A sum of squares for the Ising model in a tilted field on a star with four arms

Each site has a spin ½ with Pauli matrices X, Y, Z, and a string is a product of these. Enclose the lowest eigenvalue E₀ of
  (a) H = 3Z₁Z₂ + 3Z₁Z₃ + 3Z₁Z₄ + 3Z₁Z₅ − X₁ − X₂ − X₃ − X₄ − X₅ − Z₁ − Z₂ − Z₃ − Z₄ − Z₅
  (b) H = 2Z₁Z₂ + 2Z₁Z₃ + 2Z₁Z₄ + 2Z₁Z₅ − X₁ − 3X₂ − 3X₃ − 3X₄ − 3X₅ − 2Z₁ − Z₂ − Z₃ − Z₄ − Z₅
  (c) H = −3Z₁Z₂ − 3Z₁Z₃ − 3Z₁Z₄ − 3Z₁Z₅ − 2X₁ − 2X₂ − 2X₃ − 2X₄ − 2X₅ − 2Z₁ − 2Z₂ − 2Z₃ − 2Z₄ − 2Z₅

Bounds are rounded outwards (lower ones down, upper ones up). Unless stated otherwise, percentages come from the rounded numbers as printed.

(a) Giving each term its own lowest eigenvalue, E₀ ≥ −22. The aim is to write the energy as a constant plus squares A†A, whose means cannot be negative. H is unchanged by the site permutations (2 3 4 5) and (2 3). Average the ground state over the group that these generate, and write ≃ between operators that then have equal means. Then H ≃ 12Z₁Z₂ − X₁ − 4X₂ − Z₁ − 4Z₂. In A†A, two strings with real coefficients leave a cross term only if they commute, and a relative factor i reverses that. Take
  A₁ = X₁ − iY₁
    A₁†A₁ = 2 + 2Z₁
  A₂ = 4 + 3Z₁Z₅ − X₅ − Z₅
    A₂² = 27 + 24Z₁Z₅ − 8X₅ − 8Z₅ − 6Z₁ ≃ 27 + 24Z₁Z₂ − 8X₂ − 8Z₂ − 6Z₁
Let W = 2A₁†A₁ + A₂², and compare it with the energy term by term:
operator | coefficient in W | in 2H
Z₁Z₂ | 24 | 24
X₁ | 0 | −2
X₂ | −8 | −8
Z₁ | 2·2 − 6 = −2 | −2
Z₂ | −8 | −8
1 | 2·2 + 27 = 31 | 0
So 2H ≃ W − 31 − 2X₁. As ⟨W⟩ ≥ 0 and no string's mean exceeds 1 in size, E₀ ≥ (−31 − 2)/2 = −33/2 = −16.5.

For an upper bound, take these blocks side by side (unnormalized, with Z = 1 on ↑):
  7|↓↑↑⟩ + |↓↑↓⟩ + |↓↓↑⟩ on sites 1, 3 and 4, with ⟨X₁⟩ = 0, ⟨Z₁⟩ = −1, ⟨X₃⟩ = ⟨X₄⟩ = 14/51, ⟨Z₃⟩ = ⟨Z₄⟩ = 49/51, ⟨Z₁Z₃⟩ = ⟨Z₁Z₄⟩ = −49/51
  7|↑⟩ + |↓⟩ on site 2, with ⟨X₂⟩ = 7/25, ⟨Z₂⟩ = 24/25
  7|↑⟩ + |↓⟩ on site 5, with ⟨X₅⟩ = 7/25, ⟨Z₅⟩ = 24/25
A term's mean is the product of its parts' means in the blocks. This gives ⟨H⟩ = 3·(−1)·(24/25) + 3·(−49/51) + 3·(−49/51) + 3·(−1)·(24/25) − 7/25 − 14/51 − 14/51 − 7/25 + 1 − 24/25 − 49/51 − 49/51 − 24/25 = −6577/425 ≤ −15.4752.

Hence −16.5 ≤ E₀ ≤ −15.4752, a gap of 6.6% of the trial energy's depth below the spectrum's mean (at 0). Numerically (uncertified) E₀ ≈ −15.5404, so the lower bound has 94% of the slack. Of the unrounded lower bound's slack in the ground state, in shares rounded to add up, the squares in turn hold 1%, 5%, and the leftover terms 94%.

(b) Term by term, E₀ ≥ −27. Average as before. Then H ≃ 8Z₁Z₂ − X₁ − 12X₂ − 2Z₁ − 4Z₂. Take
  A₁ = 4 + 2Z₁Z₂ − 3X₂ − Z₂
    A₁² = 30 + 16Z₁Z₂ − 24X₂ − 8Z₂ − 4Z₁
Let W = A₁²:
operator | in W | in 2H
Z₁Z₂ | 16 | 16
X₁ | 0 | −2
X₂ | −24 | −24
Z₁ | −4 | −4
Z₂ | −8 | −8
1 | 30 | 0
So 2H ≃ W − 30 − 2X₁. Thus E₀ ≥ (−30 − 2)/2 = −16.

For an upper bound, take these blocks side by side:
  |↑↑↑⟩ + |↑↑↓⟩ + |↑↓↑⟩ + |↑↓↓⟩ + 7|↓↑↑⟩ + 3|↓↑↓⟩ + 3|↓↓↑⟩ + |↓↓↓⟩ on sites 1, 3 and 4, with ⟨X₁⟩ = 7/18, ⟨Z₁⟩ = −8/9, ⟨X₃⟩ = ⟨X₄⟩ = 13/18, ⟨Z₃⟩ = ⟨Z₄⟩ = 2/3, ⟨Z₁Z₃⟩ = ⟨Z₁Z₄⟩ = −2/3
  2|↑⟩ + |↓⟩ on site 2, with ⟨X₂⟩ = 4/5, ⟨Z₂⟩ = 3/5
  2|↑⟩ + |↓⟩ on site 5, with ⟨X₅⟩ = 4/5, ⟨Z₅⟩ = 3/5
This gives ⟨H⟩ = 2·(−8/9)·(3/5) + 2·(−2/3) + 2·(−2/3) + 2·(−8/9)·(3/5) − 7/18 − 3·(4/5) − 3·(13/18) − 3·(13/18) − 3·(4/5) − 2·(−8/9) − 3/5 − 2/3 − 2/3 − 3/5 = −1357/90 ≤ −15.0777.

Hence −16 ≤ E₀ ≤ −15.0777, a gap of 6.1% of the trial energy's depth below the spectrum's mean (at 0). Numerically E₀ ≈ −15.4292, so the lower bound has 62% of the slack.

(c) Term by term, E₀ ≥ −32. Average as before. Then H ≃ −12Z₁Z₂ − 2X₁ − 8X₂ − 2Z₁ − 8Z₂. Take
  A₁ = 4 − 8X₄ − 7iY₄ − iY₁Z₄
    A₁†A₁ = 130 − 64X₄ − 112Z₄ + 16Y₁Y₄ ≃ 130 − 64X₂ − 112Z₂ + 16Y₁Y₂
  A₂ = 1 + 5Z₁ − 6Z₃ − iY₁ + 2iY₃
    A₂†A₂ = 67 + 10Z₁ − 12Z₃ − 60Z₁Z₃ − 10X₁ − 24X₃ − 4Y₁Y₃ ≃ 67 + 10Z₁ − 12Z₂ − 60Z₁Z₂ − 10X₁ − 24X₂ − 4Y₁Y₂
Let W = A₁†A₁ + 4A₂†A₂:
operator | in W | in 20H
Z₁Z₂ | 4·(−60) = −240 | −240
X₁ | 4·(−10) = −40 | −40
X₂ | −64 + 4·(−24) = −160 | −160
Z₁ | 4·10 = 40 | −40
Z₂ | −112 + 4·(−12) = −160 | −160
Y₁Y₂ | 16 + 4·(−4) = 0 | 0
1 | 130 + 4·67 = 398 | 0
So 20H ≃ W − 398 − 80Z₁. Thus E₀ ≥ (−398 − 80)/20 = −239/10 = −23.9.

For an upper bound, take these blocks side by side:
  5|↑↑⟩ + |↑↓⟩ on sites 1 and 5, with ⟨X₁⟩ = 0, ⟨Z₁⟩ = 1, ⟨X₅⟩ = 5/13, ⟨Z₅⟩ = ⟨Z₁Z₅⟩ = 12/13
  5|↑⟩ + |↓⟩ on site 2, with ⟨X₂⟩ = 5/13, ⟨Z₂⟩ = 12/13
  5|↑⟩ + |↓⟩ on site 3, with ⟨X₃⟩ = 5/13, ⟨Z₃⟩ = 12/13
  5|↑⟩ + |↓⟩ on site 4, with ⟨X₄⟩ = 5/13, ⟨Z₄⟩ = 12/13
This gives ⟨H⟩ = −3·(12/13) − 3·(12/13) − 3·(12/13) − 3·(12/13) − 2·(5/13) − 2·(5/13) − 2·(5/13) − 2·(5/13) − 2 − 2·(12/13) − 2·(12/13) − 2·(12/13) − 2·(12/13) = −306/13 ≤ −23.5384.

Hence −23.9 ≤ E₀ ≤ −23.5384, a gap of 1.5% of the trial energy's depth below the spectrum's mean (at 0). Numerically E₀ ≈ −23.6967, so the lower bound has 56% of the slack. The squares hold 48%, 27%, and the leftover terms 25%.